Ising model on the rhombohedral lattice of chains, with J₁, J₂, J₃, J₄, J₆ and h

The infinite rhombohedral lattice of chains consists of the integer points (x, y, z) with x − y ≡ z mod 3, with metric R² = 10x² + 10xy + 10y² + z². Each site has a spin σ = ±1, and H = Σ J σᵢσⱼ − Σ h σᵢ, counting each pair once, with couplings labelled by symmetry class.

class | R² | example | pairs per site
1 | 9 | (0,0,0) to (0,0,3) | 1
2 | 11 | (0,0,0) to (1,0,1) | 3
3 | 14 | (0,0,0) to (0,1,2) | 3
4 | 26 | (0,0,0) to (1,0,4) | 3
6 | 35 | (0,0,0) to (0,1,5) | 3

Bound the ground-state energy per site, E₀, for (J₁, J₂, J₃, J₄, J₆, h) = (−3, 2, 2, −1, 1, 7), (5, −4, −2, 1, 1, 1), (4, −2, 1, 1, 2, 14) and (3, 1, −1, 1, 1, 18).

With spatial averages M = ⟨σ⟩ and C = ⟨σᵢσⱼ⟩, the energy per site is E = J₁C₁ + 3J₂C₂ + 3J₃C₃ + 3J₄C₄ + 3J₆C₆ − hM. An inequality that holds in every state of a small cluster can be averaged over all the cluster's symmetry images. That makes it a linear constraint on these moments in any configuration, periodic or not. Below, a, b, c, … are the values on a cluster's sites, in order, and brackets give the classes of their pairs. Each step adds a constraint that the last optimum violates, and minimizes E again. The steps were picked from a wider search, with the final certificate known.

For (−3, 2, 2, −1, 1, 7), E = −7M − 3C₁ + 6C₂ + 6C₃ − 3C₄ + 3C₆. Term by term, E ≥ −28 at the moments (M, C₁, C₂, C₃, C₄, C₆) = (1, 1, −1, −1, 1, −1).
On the pair a (0,0,0), b (0,1,2) [in class 3], L₁ = ⟨(1−a)(1−b)⟩ = 1 − 2M + C₃ ≥ 0. It was −2 at the last optimum; now linear programming gives E ≥ −21 at (0, 1, −1, −1, 1, −1).
On the triangle a (0,0,−3), b (0,0,0), c (1,0,1) [ab in class 1; bc in 2; ac in 4], ⟨(b+c−a)²⟩ = 3 − 2C₁ + 2C₂ − 2C₄ ≥ 1, as the sum is odd, so L₂ = 1 − C₁ + C₂ − C₄ ≥ 0. It was −2; now E ≥ −15 at (0, 1, −1, −1, −1, −1).
On (0,0,0), (1,0,1), (0,1,2) [ab, bc in 2; ac in 3], (a+b+c)² ≥ 1 gives L₃ = 1 + 2C₂ + C₃ ≥ 0. It was −2; now E ≥ −12 at (0, 1, 0, −1, 0, −1).
On (1,0,−2), (0,0,0), (0,1,2) [ab, bc in 3; ac in 4], (a+b+c)² ≥ 1 gives L₄ = 1 + 2C₃ + C₄ ≥ 0. It was −1, but (0, 0, 0, −1, 1, −1) still reaches −12.
On (1,0,−2), (0,0,0), (0,0,3) [bc in 1; ab in 3; ac in 6], (a+b+c)² ≥ 1 gives L₅ = 1 + C₁ + C₃ + C₆ ≥ 0. It was −1; now E ≥ −58/5 at (1/5, 3/5, −1/5, −3/5, 1/5, −1).
On (0,0,0), (0,1,5) [in class 6], L₆ = ⟨(1−a)(1−b)⟩ = 1 − 2M + C₆ ≥ 0. It was −2/5; now E ≥ −76/7 at (1/7, 3/7, −1/7, −5/7, 3/7, −5/7).
The certificate is E + 76/7 = (23/14)L₁ + (29/7)L₂ + (13/14)L₃ + (8/7)L₄ + (8/7)L₅ + (13/7)L₆, in which no term is negative. From above, a search of periodic cells suggests σ = −1 only where z ≡ 0, 1, 4 mod 7 (7-site cell). Per cell 2 of 7, 12 of 21, 18 of 21, 6 of 21 and 18 of 21 pairs are antiparallel, which matches the optimum, so E₀ = −76/7.
Relative to the ordering energy (a uniformly random configuration’s energy minus this one’s), 76/7, the gap went 158%, 93%, 38%, 11%, 11%, 6.8%, 0, and dropping one constraint reopens it to 20% (L₁), 38% (L₂), 13% (L₃), 11% (L₄), 11% (L₅) or 6.8% (L₆). For general couplings the multipliers are (6J₁ − 6J₂ + 12J₃ − 24J₄ − 30J₆ + 5h)/14 on L₁, (6J₃ + 6J₆ − 4J₁ − 3J₂ − 12J₄ − h)/7 on L₂, (4J₁ + 24J₂ − 6J₃ + 12J₄ − 6J₆ + h)/14 on L₃, (6J₃ + 9J₄ + 6J₆ − 4J₁ − 3J₂ − h)/7 on L₄, (3J₁ − 3J₂ + 6J₃ − 12J₄ + 6J₆ − h)/7 on L₅ and (3J₂ + 12J₄ + 15J₆ + h − 3J₁ − 6J₃)/7 on L₆. Varying J₆ alone, the proof holds for 2/15 ≤ J₆ ≤ 53/30. Below 2/15 the structure is beaten by σ = −1 only where z ≡ 0, 1 mod 4 (4-site cell), with moments (0, 0, 0, −1, 1, 0). Above 53/30 it is beaten by σ = −1 only where z ≡ 0, 1, 3, 4, 7 mod 10 (10-site cell), with moments (0, 3/5, −1/5, −3/5, 1/5, −1).

For (5, −4, −2, 1, 1, 1), E = −M + 5C₁ − 12C₂ − 6C₃ + 3C₄ + 3C₆. With L₁ to L₆, E ≥ −29 at (0, −1, 1, 1, −1, −1).
On (0,0,0), (1,0,1), (0,0,3) [ac in 1; ab in 2; bc in 3], (a−b+c)² ≥ 1 gives L₇ = 1 + C₁ − C₂ − C₃ ≥ 0. It was −2; now E ≥ −19 at (0, 1, 1, 1, −1, −1).
On the sites of L₂, (a−b+c)² ≥ 1 gives L₈ = 1 − C₁ − C₂ + C₄ ≥ 0. It was −2; now E ≥ −15 at (0, 0, 1, 0, 0, −1).
On the sites of L₃, (a−b+c)² ≥ 1 gives L₉ = 1 − 2C₂ + C₃ ≥ 0. It was −1; now E ≥ −71/5 at (0, −1/5, 3/5, 1/5, −3/5, −1).
The certificate is E + 71/5 = (3/5)L₅ + (1/2)L₆ + (37/5)L₇ + 3L₈ + (4/5)L₉ + (19/10)(1 + C₆). Take σ = −1 only where z ≡ 0, 1, 2, 3, 4 mod 10 (10-site cell). Per cell 6 of 10, 6 of 30, 12 of 30, 24 of 30 and 30 of 30 pairs are antiparallel, which matches the optimum, so E₀ = −71/5.
Relative to the ordering energy, 71/5, the gap went 104%, 34%, 5.6%, 0, and dropping one constraint reopens it to 2.1% (L₅), 4.2% (L₆), 104% (L₇), 34% (L₈) or 5.6% (L₉). The simpler choice of σ = −1 only where z ≡ 0, 1, 2, 3 mod 9 (9-site cell) has moments (1/9, −1/3, 5/9, 1/9, −7/9, −7/9), so the certificate's nonzero term is 1 + C₆ = 2/9, and it lies (19/10)·(2/9) = 19/45 above the lower bound.

For (4, −2, 1, 1, 2, 14), E = −14M + 4C₁ − 6C₂ + 3C₃ + 3C₄ + 6C₆. With L₁ to L₉, E ≥ −15 at (1/2, −1/2, 1/2, 0, −1, 0).
On (0,0,0), (1,0,4) [in class 4], L₁₀ = ⟨(1−a)(1−b)⟩ = 1 − 2M + C₄ ≥ 0. It was −1; now E ≥ −92/7 at (3/7, −5/7, 3/7, −1/7, −1/7, −1/7).
On (0,0,0), (0,0,3) [in class 1], L₁₁ = ⟨(1−a)(1−b)⟩ = 1 − 2M + C₁ ≥ 0. It was −4/7; now E ≥ −13 at (1/4, −1/2, 1/2, 0, −1/2, −1/2).
The certificate is E + 13 = (9/4)L₅ + (15/4)L₆ + (3/2)L₇ + (9/4)L₉ + 3L₁₀ + (1/4)L₁₁. Take σ = −1 only where z ≡ 0, 1, 2 mod 8 (8-site cell). Per cell 6 of 8, 6 of 24, 12 of 24, 18 of 24 and 18 of 24 pairs are antiparallel, which matches the optimum, so E₀ = −13.
Relative to the ordering energy, 13, the gap went 15%, 1.1%, 0, and dropping one constraint reopens it to 9.9% (L₅), 23% (L₆), 23% (L₇), 23% (L₉), 12% (L₁₀) or 1.1% (L₁₁). As M = 1/4 + (3/16)L₅ − (3/16)L₆ + (1/8)L₇ − (1/16)L₉ − (5/16)L₁₁, any configuration within ε of E₀ has 1/4 − (5/4)ε ≤ M ≤ 1/4 + (1/12)ε.

For (3, 1, −1, 1, 1, 18), E = −18M + 3C₁ + 3C₂ − 3C₃ + 3C₄ + 3C₆. With L₁ to L₁₁, E ≥ −15 at (1/2, 0, −1, 1, 0, 0).
On (0,0,0), (1,0,1) [in class 2], L₁₂ = ⟨(1−a)(1−b)⟩ = 1 − 2M + C₂ ≥ 0. It was −1, but (0, −1, −1, 1, −1, −1) still reaches −15.
On the sites of L₄, (a−b+c)² ≥ 1 gives L₁₃ = 1 − 2C₃ + C₄ ≥ 0. It was −2; now E ≥ −57/5 at (1/5, −3/5, −3/5, 1/5, −3/5, −3/5).
On (0,0,0), (1,0,1), (0,1,5) [ab in 2; bc in 4; ac in 6], (a+b+c)² ≥ 1 gives L₁₄ = 1 + C₂ + C₄ + C₆ ≥ 0. It was −4/5; now E ≥ −11 at (1/3, −1/3, −1/3, 1/3, −1/3, −1/3).
On the tetrahedron a (0,1,−1), b (0,0,0), c (0,0,3), d (1,0,4) [bc in 1; ab, cd in 2; ac, bd in 4; ad in 6], ⟨(a+b+c+d−1)²⟩ = 5 − 8M + 2C₁ + 4C₂ + 4C₄ + 2C₆ ≥ 1, so L₁₅ = 2 − 4M + C₁ + 2C₂ + 2C₄ + C₆ ≥ 0. It was −4/3; now E ≥ −21/2 at (1/2, 0, 0, 1/2, 0, 0).
The certificate is E + 21/2 = (21/8)L₆ + (3/4)L₁₀ + (21/8)L₁₁ + (9/4)L₁₂ + (3/2)L₁₃ + (3/8)L₁₅. Take σ = −1 only where z ≡ 0, 2 mod 8 (8-site cell). Per cell 4 of 8, 12 of 24, 6 of 24, 12 of 24 and 12 of 24 pairs are antiparallel, which matches the optimum, so E₀ = −21/2.
Relative to the ordering energy, 21/2, the gap went 43%, 43%, 8.6%, 4.8%, 0, and dropping one constraint reopens it to 43% (L₆), 4.8% (L₁₀), 11% (L₁₁), 14% (L₁₂), 14% (L₁₃) or 4.8% (L₁₅). For general couplings the multipliers are (18J₆ + h − 2J₁ − 6J₂ − 3J₃ − 6J₄)/8 on L₆, (3J₃ + 6J₄ + h − 2J₁ − 6J₂ − 6J₆)/4 on L₁₀, (6J₁ − 6J₂ − 3J₃ − 6J₄ − 6J₆ + h)/8 on L₁₁, (6J₂ + h − 2J₁ − 3J₃ − 6J₄ − 6J₆)/4 on L₁₂, −3J₃/2 on L₁₃ and (2J₁ + 6J₂ + 3J₃ + 6J₄ + 6J₆ − h)/8 on L₁₅. Varying J₃ alone, the proof holds for −2 ≤ J₃ ≤ 0. Below −2 the structure is beaten by σ = +1 everywhere, with moments (1, 1, 1, 1, 1, 1).

The searches whose results were kept took 1 s.